One proton and three neutrons in the 0p3/2 shell with a Gaussian force: bounds on the lowest T = 1 level

One proton and three neutrons occupy one j = 3/2 orbit, a finite basis of 8 states, as in the simplest model of ⁸Li on a ⁴He core. In MeV,
H = −2 n₀ − 1.31 n₁ − 0.9 n₂ − 2.69 n₃,
where n_J counts the pairs of angular momentum J = 0, …, 3 (isospin 1 for even J, 0 for odd). The pair energies come, scaled and rounded, from an attraction ∝ exp(−r²/μ²) that acts only in even partial waves, with μ = 2 in units of the oscillator length. Bound E, the lowest of the three levels with isospin T = 1 and any total spin I.

Bounds are rounded outwards (lower ones down, upper ones up). Gaps and percentages come from the printed numbers.

⟨H⟩ depends only on the mean n_J ≥ 0, so minimizing it under any conditions that every state obeys bounds E from below. There are 4·3/2 = 6 pairs, so E ≥ 6·(−2.69) = −16.14. Written as a sum over pairs, T² fixes Y = n₀ + n₂ at T(T + 1)/2 + 3·4·2/8 = 4. These sum rules give −13.38, at n₀ = 4 and n₃ = 2.

The square of the rank-k multipole operator (k = 1, …, 3) can't be negative. Recoupled into pairs, it is G_k = 4 + 2 Σ R_k(J) n_J ≥ 0, with R_k(J) = −4(−1)^J{3/2 3/2 J; 3/2 3/2 k} (a 6j symbol). The isovector one (k ≥ 1) is G′_k = 12 + 2 (Σ_(J even) − 3 Σ_(J odd)) R_k(J) n_J ≥ 0. The SO(5) quasi-spin Casimir gives n₀ = [(4 − v)(10 − v)/4 + t(t + 1) − 2]/4 at seniority v and reduced isospin t. State counting allows (v, t) = (2, 1) and (2, 0), with n₀ = 1 and 1/2, so 1/2 ≤ n₀ ≤ 1.

Of these 8 inequalities the minimum violates four. Each step imposes the violated one that raises the bound most.
1. Imposing n₀ ≤ 1 gives E ≥ −10.08, at n₀ = 1, n₂ = 3 and n₃ = 2. In its place, G₃ (which was −3.9) would give −10.71, G₁ (which was −1.6) would give −12.28 and G′₁ (which was −3.2) would give −12.83.
Now all 8 hold. The linear program's multipliers give a certificate, in which no term after the first is negative in this sector. Using Σ n_J = 6,
H = −10.08 + 1.38 n₁ + 1.1 (1 − n₀) + 1.79 (Y − 4) ≥ −10.08.
Leaving out one group at a time, the linear program falls to −10.71 without seniority, and can spare the G′_k, the even-rank G_k or the odd-rank G_k.

Trial states in this sector bound E from above. The best T = 1 vector in 4 determinants (3 ms), with n_J ≈ 1.00, 0.60, 3.00, 1.40, gives E ≤ −9.25. The best vector's excess of 0.83 MeV over −10.08 comes from the certificate's terms (multiplier times value in the unrounded state), led by 1.38·0.600 for n₁ (100%).

For O of the form a†a†a† (T1) or a†a†a (T2), the three-body terms of O†O + OO† ≥ 0 cancel, which leaves 14 matrix conditions on the n_J, of size ≤ 4. Step 1 violates four, above all T1 at rank 1/2 and isospin 1/2. That one implies −8 n₀ + 42 n₁ + 2 n₂ − 8 n₃ ≥ 0, where step 1 has −18, and this cut alone gives −9.59. With all 14, a minimum (uncertified) has n_J ≈ 1.00, 0.40, 3.00, 1.60.
conditions | E ≥ | gap | time
sum rules | −13.38 | 231% | <1 ms
linear program | −10.08 | 46% | <1 ms
+ T1 | −9.53 | 16% | 6 ms
+ T2 | −9.53 | 16% | 10 ms
Gaps to the upper bound are shares of the 1.79 MeV spread of the pair energies. So −9.53 ≤ E ≤ −9.25 MeV, with the lower bound from the T1 row, whose own certificate isn't printed.

At fixed I, Σ J(J + 1) n_J is fixed too, and each spin gets its own two lower bounds and upper bound.
I | levels | linear program | + T1, T2 | E ≤
1 | 1 | −7.74 | −7.74 | −7.73
2 | 1 | −9.26 | −9.26 | −9.25
3 | 1 | −9.12 | −9.12 | −9.11
The lowest T = 1 level lies at or below −9.25. Run on all 3 possible spins, the linear program proves that it has I = 2, the least bound among the rest being −9.12 at I = 3. The least of all the spins' bounds, at I = 2, sharpens the result to E ≥ −9.26 MeV.